Bounds on the spread of a π₂ hole in 1,4-dioxin

1,4-Dioxin, C₄H₄O₂, is the planar ring O–CH–CH–O–CH–CH, numbered 1 to 6 in that order. The ring atoms lie on a circle in the yz plane, with z pointing from its centre to O1 and numbers increasing from +z towards +y, and outside bonds are radial. Its bonds, and their symmetric copies, are O1–C2 = 1.37, C2–C3 = 1.34 and C–H = 1.09 Å. Ĥ is the Coulomb Hamiltonian of 8 π electrons (36 more are frozen) in 6 orbitals: π₁² π₂² π₃² π₄² of Hartree–Fock (RHF) in cc-pVDZ, and the 2 virtual π combinations closest to the STO-3G space. Its rounded integrals define a finite-basis problem, not the continuum one. Energies are in eV, with totals counted from E(RHF) = −303.454 Eh. The Fock levels are π₁ −17.50 (30% each on O1 and O4), π₂ −15.67 (43% each on O1 and O4), π₃ −10.79, π₄ −7.80 (20% each on O1 and O4), π₅ 6.74 and π₆ 9.25. Percentages are uncertified weights of orbitals on atoms and, below, of vectors in excitations i → a of the RHF determinant (only the largest are listed).

ψ is the lowest of 33 ¹Ag states (in D₂h). An electron is suddenly removed from π₂. Bound the probability F(t) that the ion is left less than t above ψ, from k Lanczos steps on the normalized hole state. Their diagonal and off-diagonal elements a_k and b_k are fixed by its first 2k energy moments (ψ comes from an untimed, verified diagonalization). Bounds are rounded outwards. Widths are taken from the printed bounds; other table entries, intermediate steps and diagnostics use unrounded values.

The π₂ spin orbital has occupation 0.9996, and its hole spreads over 54 ²B₂g states with mean a₁ = 15.643, against Koopmans' 15.67. The variance, b₁² = 4.170², is 44% π₁ π₄ → π₆, 18% π₂² → π₆ and 16% π₁ π₃ → π₅. By Cantelli, F(8) ≤ 4.170²/(4.170² + 7.643²) ≈ 0.230 and F(32) ≥ 16.357²/(4.170² + 16.357²) ≈ 0.938.

With a₂ = 35.376 and b₂ = 9.374, the orthonormal polynomials at t = 20 are p₁ = 4.357/4.170 = 1.0448 and p₂ = (−15.376×1.0448 − 4.170)/9.374 = −2.1586. So a line at 20 can hold at most 1/(1 + 1.0448² + 2.1586²) ≈ 0.149. It does so when the Lanczos matrix is extended to 3×3 with the diagonal element 20 − 9.374×1.0448/(−2.1586) ≈ 24.5, which gives the rounded weights 0.8321 at 14.3, 0.1481 at 20 and 0.0197 at 41.3. By the Chebyshev–Markov–Stieltjes inequalities, its weight below t, without and with that line, encloses the true one: F(20) is in [0.832, 0.981]. No gap is needed.

The chain goes on with (a, b) = (37.9, 11.6), (47.9, 15.0), …, and 27 steps take 2 ms. The table bounds F(t), and its last row the most that any cell of a fine partition of the energy axis can hold:
t | k = 1 | k = 2 | k = 4 | k = 8 | k = 16 | k = 27
8 | [0, 0.230] | [0, 0.036] | [0, 0.002] | [0, 0.001] | [0, 0.001] | [0, 0.001]
12 | [0, 0.568] | [0, 0.210] | [0, 0.019] | [0, 0.001] | [0, 0.001] | [0, 0.001]
14 | [0, 0.866] | [0, 0.735] | [0, 0.356] | [0, 0.033] | [0, 0.006] | [0, 0.001]
16 | [0.007, 1] | [0.257, 0.976] | [0.773, 0.939] | [0.896, 0.918] | [0.912, 0.914] | [0.913, 0.914]
18 | [0.241, 1] | [0.696, 0.979] | [0.885, 0.944] | [0.906, 0.926] | [0.913, 0.915] | [0.913, 0.914]
20 | [0.521, 1] | [0.832, 0.981] | [0.905, 0.953] | [0.910, 0.944] | [0.913, 0.927] | [0.915, 0.916]
24 | [0.800, 1] | [0.910, 0.986] | [0.919, 0.979] | [0.932, 0.969] | [0.945, 0.959] | [0.946, 0.954]
32 | [0.938, 1] | [0.947, 0.999] | [0.966, 0.992] | [0.973, 0.990] | [0.981, 0.987] | [0.982, 0.986]
any one line | ≤ 1 | ≤ 0.97 | ≤ 0.94 | ≤ 0.92 | ≤ 0.81 | ≤ 0.77

Diagonalization (uncertified) finds the main lines 0.15 at 14.31 (46% π₄² → π₆), 0.76 at 14.60 (72% π₂ hole), 0.031 at 20.87 (46% π₃ π₄ → π₅) and 0.013 at 28.93 (43% π₁ π₃ → π₅). By k = 27, at least 23% of the π₂ hole is provably outside its strongest line.

For each hole, the same bounds on F at a window's two ends bound the weight in it:
hole | occupation | a₁ | b₁ | k | heaviest Ritz line | window | weight in it
π₁ | 0.995 | 17.58 | 3.61 | 27 | 0.876 at 16.52 | 15 to 19 | [0.876, 0.877]
π₂ | 1.000 | 15.64 | 4.17 | 27 | 0.763 at 14.60 | 13 to 17 | [0.913, 0.914]
π₃ | 0.966 | 11.48 | 1.83 | 25 | 0.971 at 11.17 | 9 to 13 | [0.970, 0.971]
π₄ | 0.969 | 8.36 | 2.82 | 27 | 0.982 at 8.01 | 6 to 10 | [0.981, 0.982]